Quantum free energy of a fourfold warped Mexican hat at T = 1/2

With ħ and Boltzmann's constant 1, H = (p_x² + p_y²)/2 + V on the whole plane, and V = −4x² − 4y² + (x² + y²)² + x²y². Bound F = −T ln Z, where Z = tr e^(−H/T).

Bounds are rounded outwards (lower ones down, upper ones up), and the gaps between them come from the printed numbers, unless stated otherwise.

Expanded, V = x⁴ + 3x²y² + y⁴ − 4x² − 4y².

Take a Gaussian state centred at (5/8, 5/8) with covariances [5/16, −1/8; −1/8, 5/16] in position and [15/14, 2/7; 2/7, 15/14] in momentum. By Wick, ⟨x⁴⟩ ≈ 1.1780, ⟨x²y²⟩ ≈ 0.33032, ⟨y⁴⟩ ≈ 1.1780, ⟨x²⟩ ≈ 0.70313 and ⟨y²⟩ ≈ 0.70313, so ⟨H⟩ ≈ 1.0714 + 1.1780 + 0.9910 + 1.1780 − 2.8125 − 2.8125 ≈ −1.2066. The covariances' product has eigenvalues (n + ½)² = 57/224, 11/32, and those Bose occupations give the entropy S = Σ[(n + 1)ln(n + 1) − n ln n] ≈ 0.3299. Any state has ⟨H⟩ − TS ≥ F (Gibbs–Bogoliubov), so F ≤ −1.3715.

Oscillator states |n,m⟩ of frequencies 5/4 and 5/4 have ⟨H⟩ = (24/25)n² + (48/25)nm + (24/25)m² − (131/200)n − (131/200)m − 227/200, whose lowest values are −1.135, −0.830, −0.830, 1.395, 1.395, 1.395. By Peierls's inequality their Boltzmann factors sum to at most Z, so all those with n, m ≤ 17 together give F ≤ −1.5073.

From below, V = (2/7)x² + (2/7)y² − 225/49 + P with P = (x² + y² − 15/7)² + (xy)² ≥ 0. Dropping P lowers every level, and leaves a harmonic well with floor −225/49 and ω² = 4/7, 4/7. The floor plus Σ T ln(2 sinh(ω/2T)), about −4.59184 + 0.25341 + 0.25341, gives F ≥ −4.0851.

Golden–Thompson, tr e^(A+B) ≤ tr e^A e^B, puts F above its classical value: Z ≤ (T/2π) ∫e^(−V/T). The first factor is 0.07958, and interval arithmetic puts the integral at most 5696, so F ≥ −3.0583.

Jensen's inequality for paths about their centroid (Feynman–Hibbs) smears V with variance 1/(12T) = 1/6 into x⁴ + 3x²y² + y⁴ − (5/2)x² − (5/2)y² − 13/12. The same formula then bounds Z from below, with an integral of at least 544.5, so F ≤ −1.8844.

Another split, picked for its gap in a larger basis, is V = 3x² + 3y² − 49/4 + P with P = (x² + y² − 7/2)² + (xy)². Now keep P, and let Π project on the harmonic well's states of few quanta. The levels of ΠHΠ bound F from above. Replacing P by the smaller PΠ(ΠPΠ)⁻¹ΠP (Bazley–Fox) bounds it from below, and changes only finitely many harmonic levels, so the rest sum exactly. Gaps are relative to the estimated mean energy above V's minimum, Δ ≈ 2.41.
quanta | states | F ≥ | F ≤ | gap/Δ | time
1 | 3 | −5.630 | −0.382 | 218% | <0.01 s
2 | 6 | −3.792 | −1.572 | 92% | <0.01 s
4 | 15 | −2.213 | −2.088 | 5.2% | <0.01 s
6 | 28 | −2.178 | −2.134 | 1.8% | <0.01 s
8 | 45 | −2.1622 | −2.1575 | 0.20% | 0.01 s
12 | 91 | −2.16084 | −2.16058 | 0.011% | 0.03 s
16 | 153 | −2.160756 | −2.160741 | 0.00062% | 0.06 s
22 | 276 | −2.1607519 | −2.1607516 | 1.2×10⁻⁵% | 0.2 s
With 28 states the first levels lie in [−1.89, −1.86], [−1.37, −1.28], [−1.37, −1.28], [−0.52, −0.43], [0.06, 0.14], [1.19, 1.37]. With the first split, 45 states would leave an unrounded gap of 17% of Δ. That split's harmonic bound beats the first row's lower bound.

These are the bounds on F over a range of temperatures, with each simple method's parameters chosen anew.
T | harmonic: F ≥ | classical: F ≥ | 276 states | Gaussian: F ≤ | Peierls: F ≤ | Hibbs: F ≤
1 | −4.980 | −3.448 | [−2.876, −2.875] | −1.914 | −2.188 | −2.798
1/2 | −4.086 | −3.059 | [−2.161, −2.160] | −1.371 | −1.507 | −1.884
1/4 | −3.816 | −3.168 | [−1.932, −1.931] | −1.327 | −1.299 | −1.303
1/8 | −3.759 | −3.401 | [−1.884, −1.883] | −1.325 | −1.299 | −0.632